Conserved strings in five Pauli strings on five qubits

Each site has a spin ½ with Pauli matrices X, Y, Z, and a string is a product of these. Find the lowest eigenvalue E₀, and the next, of
  (a) H = 2Z₃ + 2Y₂X₅ − Z₂Y₅ − 2Z₄Z₅ + X₁Z₃Z₄
  (b) H = −Z₃ − 3Y₂X₅ − 2Z₂Y₅ + 4Z₄Z₅ − 2X₁Z₃Z₄
  (c) H = Z₃ − 3Y₂X₅ + 2Z₂Y₅ + 2Z₄Z₅ + 3X₁Z₃Z₄

Lower bounds are rounded down. Percentages come from the rounded numbers as printed.

(a) A sum Σ aP of mutually anticommuting strings squares to Σ a², so it is at least −√(Σ a²). Splitting the terms into such groups,
  2Y₂X₅ − 2Z₄Z₅ ≥ −√(4 + 4) = −2√2
  2Z₃ + X₁Z₃Z₄ − Z₂Y₅ ≥ −4 (term by term)
and E₀ ≥ −4 − 2√2 ≥ −6.8285.

The independent strings q₁ = Z₃, q₂ = X₂Z₅ and q₃ = X₁Z₃Z₄ commute with each other and with every term, so each can be set to ±1. Since Z₂Y₅ = −q₂·Y₂X₅, Z₃ = q₁, X₁Z₃Z₄ = q₃,
  H = 2q₁ + q₃ + (2 + q₂)Y₂X₅ − 2Z₄Z₅.
Here Y₂X₅ and Z₄Z₅ anticommute. In a sector their sum is traceless, and gives a square root with either sign.

Each row is a sector. Its lowest level is the constant, if any, minus the length of each vector of coefficients.
q₁ q₂ q₃ | constant | coefficients of Y₂X₅, Z₄Z₅ | lowest level
+ + + | 3 | (3, −2) | 3 − √13 ≈ −0.606
+ + − | 1 | (3, −2) | 1 − √13 ≈ −2.606
+ − + | 3 | (1, −2) | 3 − √5 ≈ 0.764
+ − − | 1 | (1, −2) | 1 − √5 ≈ −1.236
− + + | −1 | (3, −2) | −1 − √13 ≈ −4.606
− + − | −3 | (3, −2) | −3 − √13 ≈ −6.606
− − + | −1 | (1, −2) | −1 − √5 ≈ −3.236
− − − | −3 | (1, −2) | −3 − √5 ≈ −5.236

Each choice of the q's and of the roots' signs holds two states. So E₀ = −3 − √13 ≈ −6.6056, with two states. The next level is −3 − √5, and the gap is −√5 + √13 ≈ 1.3695. The first bound was 3.4% too low.

(b) Grouping the terms,
  −3Y₂X₅ + 4Z₄Z₅ ≥ −√(9 + 16) = −5
  −Z₃ − 2X₁Z₃Z₄ − 2Z₂Y₅ ≥ −5 (term by term)
and E₀ ≥ −10.

As before,
  H = −q₁ − 2q₃ + (−3 + 2q₂)Y₂X₅ + 4Z₄Z₅.

q₁ q₂ q₃ | constant | coefficients of Y₂X₅, Z₄Z₅ | lowest level
+ + + | −3 | (−1, 4) | −3 − √17 ≈ −7.123
+ + − | 1 | (−1, 4) | 1 − √17 ≈ −3.123
+ − + | −3 | (−5, 4) | −3 − √41 ≈ −9.403
+ − − | 1 | (−5, 4) | 1 − √41 ≈ −5.403
− + + | −1 | (−1, 4) | −1 − √17 ≈ −5.123
− + − | 3 | (−1, 4) | 3 − √17 ≈ −1.123
− − + | −1 | (−5, 4) | −1 − √41 ≈ −7.403
− − − | 3 | (−5, 4) | 3 − √41 ≈ −3.403

Each choice of the q's and of the roots' signs holds two states. So E₀ = −3 − √41 ≈ −9.4031, with two states. The next level is −1 − √41, and the gap is 2. The first bound was 6.3% too low.

(c) Grouping the terms,
  −3Y₂X₅ + 2Z₄Z₅ ≥ −√(9 + 4) = −√13
  Z₃ + 3X₁Z₃Z₄ + 2Z₂Y₅ ≥ −6 (term by term)
and E₀ ≥ −6 − √13 ≥ −9.6056.

As before,
  H = q₁ + 3q₃ + (−3 − 2q₂)Y₂X₅ + 2Z₄Z₅.

q₁ q₂ q₃ | constant | coefficients of Y₂X₅, Z₄Z₅ | lowest level
+ + + | 4 | (−5, 2) | 4 − √29 ≈ −1.385
+ + − | −2 | (−5, 2) | −2 − √29 ≈ −7.385
+ − + | 4 | (−1, 2) | 4 − √5 ≈ 1.764
+ − − | −2 | (−1, 2) | −2 − √5 ≈ −4.236
− + + | 2 | (−5, 2) | 2 − √29 ≈ −3.385
− + − | −4 | (−5, 2) | −4 − √29 ≈ −9.385
− − + | 2 | (−1, 2) | 2 − √5 ≈ −0.236
− − − | −4 | (−1, 2) | −4 − √5 ≈ −6.236

Each choice of the q's and of the roots' signs holds two states. So E₀ = −4 − √29 ≈ −9.3852, with two states. The next level is −2 − √29, and the gap is 2. The first bound was 2.3% too low.